The order of the low levels of Li₂He⁶⁺ (line, R = 1.5 bohr)

Two electrons move in the continuum around fixed nuclei: Li(1), He and Li(2) lie on a line in that order, with spacing R, where R = 1.5. In atomic units Ĥ = h₁ + h₂ + 1/r₁₂, with h = −∇²/2 − 3/r_Li(1) − 2/r_He − 3/r_Li(2). Energies omit the nuclear repulsion, 2·6/1.5 + 9/3 = 11. The point group is D∞h, of whose rotations about the z axis only multiples of 45° are used to sort the states. Levels are numbered 1¹Σg⁺, 2¹Σg⁺, … in each sector. How much of their order can be proved?

Bounds are rounded outwards (lower ones down, upper ones up). Gaps come from the printed numbers.

The states of h below −2.2 are counted by the eigenvalues above 1 of its Birman–Schwinger kernel. Expanding that in 1518 Sturmians, with a bound on the rest, shows that eigenvalue number 16 is at most 0.953, so there are only 15: 4×σg + 3×σu + 2×πu + πg + δg. Gaussian orbitals |i⟩ approximate those, and 2×πu + 2×σu + πg + 2×σg more allow for correlation. Bounds on their residuals prove h ≥ Σ eᵢ|i⟩⟨i| − 2.2(1 − P), where P projects on all 25. These are the main ones used below, with their radius about the centre of charge, their mean inverse distance from each kind of centre (which shows where they sit) and their e:

orbital | √⟨r²⟩ | ⟨1/r_Li(1)⟩ | ⟨1/r_He⟩ | e
1σg | 1.46 | 1.52 | 0.88 | −6.970
1σu | 1.55 | 1.66 | 0.70 | −6.863
2σg | 0.970 | 0.87 | 2.03 | −5.621
1πu | 1.53 | 0.60 | 0.82 | −3.618
2σu | 1.5 | 0.82 | 0.92 | −3.173
3σg | 2.0 | 0.54 | 0.73 | −3.000

Without repulsion a configuration has its bare energy, the sum of its e. A state with an electron outside P is only known to lie above −6.970 − 2.2 = −9.170, a ceiling on every bound from these orbitals. Bazley's projection restores part of the repulsion: by Cauchy–Schwarz, 1/r₁₂ is at least the operator that is (Q r₁₂ Q)⁻¹ on a set Q of configurations and 0 elsewhere, so that replacement lowers every level. Here Q holds all 625 products, and the true Ĥ in the same space gives upper bounds (18 s). Each gap is relative to the level's distance below the one-electron ion at −6.968.

level | leading configuration (uncertified) | its bare energy | lower | upper | gap
1¹Σg⁺ | (1σg)² 59% | −6.970 − 6.970 = −13.940 | −13.471 | −13.466 | 0.077%
1³Σu⁺ | 1σg 1σu over 99% | −6.970 − 6.863 = −13.833 | −13.461 | −13.457 | 0.062%
1¹Σu⁺ | 1σg 1σu 78% | −6.970 − 6.863 = −13.833 | −12.489 | −12.392 | 1.8%
2¹Σg⁺ | (1σu)² 43% | −6.863 − 6.863 = −13.726 | −12.469 | −12.370 | 1.8%
1³Σg⁺ | 1σg 2σg over 99% | −6.970 − 5.621 = −12.591 | −11.953 | −11.938 | 0.30%
2³Σu⁺ | 1σu 2σg 99% | −6.863 − 5.621 = −12.484 | −11.861 | −11.846 | 0.31%
3¹Σg⁺ | 1σg 2σg 75% | −6.970 − 5.621 = −12.591 | −11.634 | −11.492 | 3.1%
2¹Σu⁺ | 1σu 2σg 77% | −6.863 − 5.621 = −12.484 | −11.594 | −11.461 | 3.0%
4¹Σg⁺ | (2σg)² 92% | −5.621 − 5.621 = −11.242 | −10.171 | −10.053 | 3.8%
1³Πu | 1σg 1πu 94% | −6.970 − 3.618 = −10.588 | −10.060 | −10.049 | 0.36%
1¹Πu | 1σg 1πu 90% | −6.970 − 3.618 = −10.588 | −10.029 | −10.013 | 0.53%
1³Πg | 1σu 1πu 90% | −6.863 − 3.618 = −10.481 | −9.970 | −9.962 | 0.27%
1¹Πg | 1σu 1πu 86% | −6.863 − 3.618 = −10.481 | −9.970 | −9.960 | 0.33%
3³Σu⁺ | 1σg 2σu 92% | −6.970 − 3.173 = −10.143 | −9.544 | −9.505 | 1.5%
2³Σg⁺ | 1σg 3σg 89% | −6.970 − 3.000 = −9.970 | −9.532 | −9.517 | 0.59%
5¹Σg⁺ | 1σg 3σg 84% | −6.970 − 3.000 = −9.970 | −9.516 | −9.493 | 0.91%

The same calculation puts every other level at −9.475 or above, so exactly 7·1 + 2·2 + 5·3 + 2·6 = 38 states lie lower, counting each level's spin and spatial degeneracy. The proved order is 1¹Σg⁺ < 1³Σu⁺ < {1¹Σu⁺, 2¹Σg⁺} < 1³Σg⁺ < 2³Σu⁺ < {3¹Σg⁺, 2¹Σu⁺} < {4¹Σg⁺, 1³Πu} < 1¹Πu < {1³Πg, 1¹Πg} < {3³Σu⁺, 2³Σg⁺, 5¹Σg⁺}, with chains of overlapping enclosures in braces. Within braces, 2³Σg⁺ lies below 5¹Σg⁺. Repulsion puts 2³Σu⁺ below 3¹Σg⁺, although 1σu 2σg starts 0.107 above 1σg 2σg.

Separate Temple–Lehmann bounds with correlated Gaussians narrow 1¹Σg⁺ to [−13.4663453, −13.4663207], 1³Σu⁺ to [−13.4572022, −13.4571586] and 1¹Σu⁺ to [−12.4004524, −12.4003827].

Where one configuration makes up at least half of both a triplet and a singlet of the same symmetry, the best of these enclosures test Hund's rule. The means are those of the pure configuration in each spin:

configuration | levels | ⟨r₁₂⟩ | ⟨1/r₁₂⟩ | singlet − triplet | lower level
1σg 1σu | 1³Σu⁺, 1¹Σu⁺ | 2.80, 0.817 | 0.380, 1.73 | [1.0567062, 1.0568195] | triplet
1σg 2σg | 1³Σg⁺, 3¹Σg⁺ | 1.68, 1.52 | 0.661, 1.01 | [0.304, 0.461] | triplet
1σu 2σg | 2³Σu⁺, 2¹Σu⁺ | 1.83, 1.53 | 0.641, 0.891 | [0.252, 0.400] | triplet
1σg 1πu | 1³Πu, 1¹Πu | 2.02, 1.92 | 0.588, 0.665 | [0.020, 0.047] | triplet
1σu 1πu | 1³Πg, 1¹Πg | 2.04, 2.02 | 0.580, 0.624 | [−0.008, 0.010] | undecided
1σg 3σg | 2³Σg⁺, 5¹Σg⁺ | 2.35, 2.33 | 0.498, 0.548 | [0.001, 0.039] | triplet